The 0–0 Franck–Condon factor for ¹²C³⁵Cl⁻ → ¹²C³⁵Cl

In the photodetachment of ¹²C³⁵Cl⁻, each electronic state has a vibrational Hamiltonian H = −B d²/dρ² + V on ρ = r/rₑ > 0, where r is the bond length and z = 1 − 1/ρ. In cm⁻¹, for the reduced mass 8.9341 u, without rotation or electron spin:

¹²C³⁵Cl⁻ (³Σ⁻): rₑ = 1.889 Å, B = 0.5288, V = 107300z² − 120000z³ + 43000z⁴ − 410000z⁵ + 1400000z⁶, fitted to CCSD(T)/def2-TZVPPD energies from 1.61 to 2.46 Å.
¹²C³⁵Cl (²Π): rₑ = 1.656 Å, B = 0.6881, V = 277800z² − 289000z³ − 3000z⁴ − 107000z⁵ + 2600000z⁶, fitted to CCSD(T)/def2-TZVPP energies from 1.43 to 2.06 Å.

Outside those ranges each V is only made to keep a single well. These rounded numbers define the problem. Use energy bounds to enclose q, the squared overlap in r of the two exact ground states. All claims are about this model, not about experiment.

Bounds, including any figure marked "at least", are rounded outwards (lower ones down, upper ones up), with Eckart's ε − L and α rounded up, and β − L down. Percentages, ratios and ⟨V⟩ (as ε less the kinetic energy) come from the printed numbers, but ε − L for several functions does not.

If a trial state has energy ε, and L ≤ E₀ and ε < β ≤ E₁, then Eckart's inequality limits its angle α from the ground state: sin²α ≤ (ε − L)/(β − L), in radians. A better L is Temple's, ε − σ²/(β − ε), where σ² is the energy variance. Kratzer's potential D(z − η)² supplies a first L, and β, through its levels D(1 − η)²(1 − g/n²), with g = D/B and n = v + ½ + √(g + ¼).

For ¹²C³⁵Cl⁻, V ≥ 74140(z − 0.00035)² − 0.03 (g = 140200) gives L = 197.5, and V ≥ 74000z² − 1 gives β = 589. The state ρ^450.85 exp(−449ρ) has kinetic energy 0.5288·449²/900.7 = 118.360 and ⟨V⟩ ≈ 119.091, so ε ≤ 237.451. Then sin²α ≤ 40.0/391.5, and α ≤ 0.326. Its energy variance is 130.1, so Temple's bound is L = 237.079, which gives sin²α ≤ 0.372/351.9 and α ≤ 0.0326. On a grid, uncertified, α = 0.0079.

For ¹²C³⁵Cl, V ≥ 209070(z − 0.0003)² − 0.08 (g = 303840) gives L = 378.6, and V ≥ 209000(z − 0.0007)² − 1 gives β = 1130.6. The state ρ^634.8 exp(−633ρ) has kinetic energy 0.6881·633²/1268.6 = 217.337 and ⟨V⟩ ≈ 218.768, so ε ≤ 436.105. Then sin²α ≤ 57.6/752.0, and α ≤ 0.281. Its energy variance is 249.6, so Temple's bound is L = 435.744, which gives sin²α ≤ 0.361/694.8 and α ≤ 0.0228. On a grid, uncertified, α = 0.0060.

In r the trial states decay as exp(−237.69190r) and exp(−382.24638r), and peak at 1.8968 and 1.6607 Å. With I(n, k) = Γ(n)/kⁿ their overlap is

I(1086.65, 619.93828)/√(I(902.7, 475.3838)·I(1270.6, 764.49276)) ≈ 0.09727 ≈ cos 1.47337.

Angles between states obey the triangle inequality, so with Temple's bounds the exact states are 1.47337 ± 0.0554 apart, and 0.001 ≤ q ≤ 0.024. The table's later rows mix in neighbouring powers of ρ, equally on both sides, and θ is the angle between the two trial states.

functions | L from | ε − L of ¹²C³⁵Cl⁻ | α of ¹²C³⁵Cl⁻ | ε − L of ¹²C³⁵Cl | α of ¹²C³⁵Cl | θ | q | width/0.009195 | time
1 | Kratzer | 40.0 | 0.326 | 57.6 | 0.281 | 1.4734 | [0.00, 0.42] | 4570% | –
1 | Temple | 0.372 | 0.0326 | 0.361 | 0.0228 | 1.47337 | [0.001, 0.024] | 250% | 5 ms
3 | Temple | 0.368 | 0.0324 | 0.356 | 0.0227 | 1.47370 | [0.001, 0.023] | 239% | 7 ms
5 | Temple | 0.000393 | 0.00106 | 0.000222 | 0.000566 | 1.474848 | [0.00887, 0.00950] | 6.9% | 10 ms
7 | Temple | 1.07×10⁻⁶ | 5.52×10⁻⁵ | 1.92×10⁻⁶ | 5.26×10⁻⁵ | 1.4748086 | [0.009164, 0.009206] | 0.46% | 20 ms
9 | Temple | 4.00×10⁻⁷ | 3.38×10⁻⁵ | 1.09×10⁻⁷ | 1.26×10⁻⁵ | 1.47480654 | [0.009176, 0.009195] | 0.21% | 30 ms

Three functions gain almost nothing over one. From 1 to 9 functions the sum of Temple's two gaps shrinks 1400000-fold, but that of the angles, which go as their square roots, only 1200-fold. In the last row ¹²C³⁵Cl⁻ contributes 73% of the total. Harmonic states exp(−a(r − rₑ)²/2), with a₁ = 126.238 and a₂ = 231.697 Å⁻² and centres 0.233 Å apart, would give q = [2√(a₁a₂)/(a₁ + a₂)]·exp(−0.233²a₁a₂/(a₁ + a₂)) ≈ 0.01131, too high by at least 0.0021. In the Franck–Condon approximation, at least 99.0% of the transitions leave ¹²C³⁵Cl vibrationally excited. The nine functions put the zero-point energies in [237.36142, 237.36143] and [436.01044, 436.01045], so it changes by an amount in [198.6490, 198.6491] cm⁻¹.

Gaps and ratios use the printed bounds unless stated. Intermediate decimals and uncertified values are each rounded from full precision.